Whole electrons as constraints: the nitrate radical (NO₃) as the N–O1 bond stretches, (7e, 6o)

The model geometry is planar D3h, with these bond lengths in Å: each N–O 1.22. From there N–O1 is set to r = 1.22, 2.4, 3.1 and 3.9 Å, the pieces moving rigidly. At each point H is the Coulomb Hamiltonian of 7 electrons in the 6 active orbitals of a ²B₂ CASSCF/def2-SVP solution, with 12 inner orbitals (7 a₁, 2 b₁, 3 b₂) kept full. This finite model is defined by its integrals in double precision, and its lower bounds say nothing about the continuum.

The active orbitals are rotated to diagonalize their Löwdin population on one side of the bond, A (O1), assigned to A if that exceeds ½, and made natural within each side. At 3.9 Å, A has orbitals 1 and 2 of these (C2v labels):
1 (a₁): O1 2p
2 (b₂): O1 2p
3 (b₂): nonbonding; O2/O3 2p 91%
4 (a₂): nonbonding π; O2/O3 2p 99%
5 (a₁): mixed; O2/O3 2p 60%, N 2p 27%
6 (b₁): π*(N–O2, N–O3); N 2p 48%, O2/O3 2p 46%

E(r) is H's lowest doublet eigenvalue, in millihartree (mEh) from −278.618 hartree, and the stretching energy is E(3.9 Å) − E(1.22 Å). Do the density-matrix lower bounds share out fractions of an electron, and what does it buy to forbid that?

Energy bounds are rounded outwards (lower ones down, upper ones up). The gaps and percentages that follow come from the printed numbers.

⟨H⟩ is linear in the one- and two-electron density matrices (the moments), so its minimum under conditions that every state obeys is a lower bound, here certified in interval arithmetic. The minimizing moments are called the optimum. With annihilators a, occupations n = a†a and their total N, ⟨B†B⟩ ≥ 0 for any linear combination B of monomials aa (D), a†a† (Q) or a†a (G). For aaa (T1) or a†aa (T2), the three-electron terms cancel in ⟨B†B + BB†⟩ ≥ 0. With S_z = S = 1/2, the sum rules are ⟨X(N↑ − 4)⟩ = ⟨X(N↓ − 3)⟩ = ⟨XS₊⟩ = 0 for X = 1 or a†a.

A count K, meaning a sum of occupations with integer coefficients, has integer eigenvalues, so ⟨(K − j)(K − j − 1)⟩ ≥ 0 for every whole j. This cut is linear in the moments. It says that if ⟨K⟩ has the fractional part f, then K's variance is at least f(1 − f), where G only asks for 0.

Full CI gives a numerically exact trial state Ψ, and a stretching energy of 16.285 mEh. Each lower bound below is followed by its gap to the trial energy, as a share of that. N_A counts the active electrons on A, and is listed by its mean and variance (rounded and uncertified).
r | E ≤ | N_A in Ψ | E ≥ by DQG | its N_A | E ≥ by DQG+T1+T2 | its N_A
1.22 Å | 0.078 | 2.123, 0.445 | −2.26 (14%) | 2.127, 0.443 | 0.062 (0.098%) | 2.123, 0.445
2.4 Å | 16.768 | 2.011, 0.027 | 11.54 (32%) | 2.016, 0.028 | 15.450 (8.1%) | 2.012, 0.028
3.1 Å | 16.167 | 2.001, 0.002 | 11.08 (31%) | 2.003, 0.003 | 14.806 (8.4%) | 2.001, 0.002
3.9 Å | 16.363 | 2.000, 0.000 | 11.32 (31%) | 2.001, 0.001 | 15.013 (8.3%) | 2.000, 0.000
At 3.9 Å neither optimum clearly breaks the cut for N_A, but other counts can still be too sharp.

At 3.9 Å, Ψ has the leading weights |112210⟩ 0.9367, |111121⟩ 0.0371, |112012⟩ 0.0258, |110212⟩ 0.0003 (digits are occupations), and the mean occupations 1.00, 1.00, 1.96, 1.91, 1.04, 0.09. The DQG optimum has 1.00, 1.00, 1.95, 1.89, 1.04, 0.11. A search over coefficients 0 and ±1 now adds, at first one at a time, cuts that are violated by over 0.001 (n with no arrow counts both spins). Each line describes the optimum under the cuts above it, only the first few are shown, and a sum marked ≈ was taken before rounding. From DQG, each line's cut is the best of up to six tried.

From DQG, where E ≥ 11.32:
K = n₁ + n₃ + n₅ + n₆↑ − n₂ has the mean 1.000 + 1.954 + 1.044 + 0.052 − 1.001 ≈ 3.049 and, from its terms' variances and covariances, the variance 0.000 + 0.045 + 0.043 + 0.050 + 0.001 + 2(0.001 − 0.001 − 0.003 + 0.001 − 0.043 − 0.023 + 0.002 + 0.016 − 0.001 − 0.007) ≈ 0.026, below 0.049×0.951 = 0.047 (in Ψ, 3.043 and 0.042). Imposing ⟨(K − 3)(K − 4)⟩ ≥ 0 gains next to nothing.
K = n₃ + n₅ + n₆↑ − n₄↓ − n₆↓ has the mean 2.050 and the variance 0.037, below 0.050×0.950 = 0.048 (in Ψ, 2.042 and 0.044). Imposing ⟨(K − 2)(K − 3)⟩ ≥ 0 gives E ≥ 11.46, with 2.8% of the gap closed so far.
K = N_A = n₁ + n₂ has the mean 2.0015 and the variance 0.0004, below 0.0015×0.9985 = 0.0015 (in Ψ, 2.0000 and 0.0001). Imposing ⟨(K − 2)(K − 3)⟩ ≥ 0 gives E ≥ 11.48, with 3.2% of the gap closed so far.
K = n₃↑ + n₅↑ + n₆↓ − n₁↓ − n₂↓ has the mean 1.0544 and the variance 0.0419, below 0.0544×0.9456 = 0.0514 (in Ψ, 1.0457 and 0.0450). Imposing ⟨(K − 1)(K − 2)⟩ ≥ 0 gives E ≥ 11.61, with 5.8% of the gap closed so far.

At 2.4 Å, the orbitals are 1 [O1 2p, a₁], 2 [O1 2p, b₂], 3 [nonbonding, b₂], 4 [nonbonding π, a₂], 5 [mixed, a₁] and 6 [π*(N–O2, N–O3), b₁], with the first 2 on A. Ψ has the leading weights |112210⟩ 0.912, |111121⟩ 0.033, |112012⟩ 0.027, |212200⟩ 0.018, and the mean occupations 1.01, 1.00, 1.97, 1.91, 1.02, 0.09. The DQG optimum has 1.01, 1.00, 1.96, 1.89, 1.03, 0.11.

From DQG, where E ≥ 11.54:
K = n₂ + n₄↓ + n₆↓ − n₆↑ has the mean 1.950 and the variance 0.031, below 0.950×0.050 = 0.048 (in Ψ, 1.957 and 0.043). Imposing ⟨(K − 1)(K − 2)⟩ ≥ 0 gives E ≥ 11.57, with 0.6% of the gap closed.
K = n₂ + n₄ + n₆↑ has the mean 2.9479 and the variance 0.0410, below 0.9479×0.0521 = 0.0494 (in Ψ, 2.9545 and 0.0444). Imposing ⟨(K − 2)(K − 3)⟩ ≥ 0 gives E ≥ 11.59, with 1.0% of the gap closed so far.
K = n₁↓ + n₂↓ + n₅↓ − n₄↓ − n₆↓ has the mean 0.0156 and the variance 0.0071, below 0.0156×0.9844 = 0.0154 (in Ψ, 0.0111 and 0.0128). Imposing ⟨K(K − 1)⟩ ≥ 0 gives E ≥ 11.74, with 3.8% of the gap closed so far.

The lower bounds after up to 53 such cuts each (at most 12 a round), with the share of each gap that the cut for N_A alone closes, and that all of them close (– if the search found none violated by over 0.001 at the start, or there was no gap):
r | DQG and cuts | N_A alone | all cuts | DQG+T1+T2 and cuts | N_A alone | all cuts
1.22 Å | −1.97 (13%) | – | 12% | 0.062 (0.098%) | – | –
2.4 Å | 11.87 (30%) | – | 6.3% | 15.450 (8.1%) | – | –
3.1 Å | 11.38 (29%) | – | 5.9% | 14.806 (8.4%) | – | –
3.9 Å | 11.78 (28%) | – | 9.1% | 15.013 (8.3%) | – | –

At 3.9 Å, DQG with cuts (7.6 s, the whole search included) is still looser than DQG+T1+T2 without (1.7 s). In this orbital space the stretching energy is at least 11.32 − 0.078 = 11.242 mEh by DQG, and at least 15.013 − 0.078 = 14.935 by DQG+T1+T2.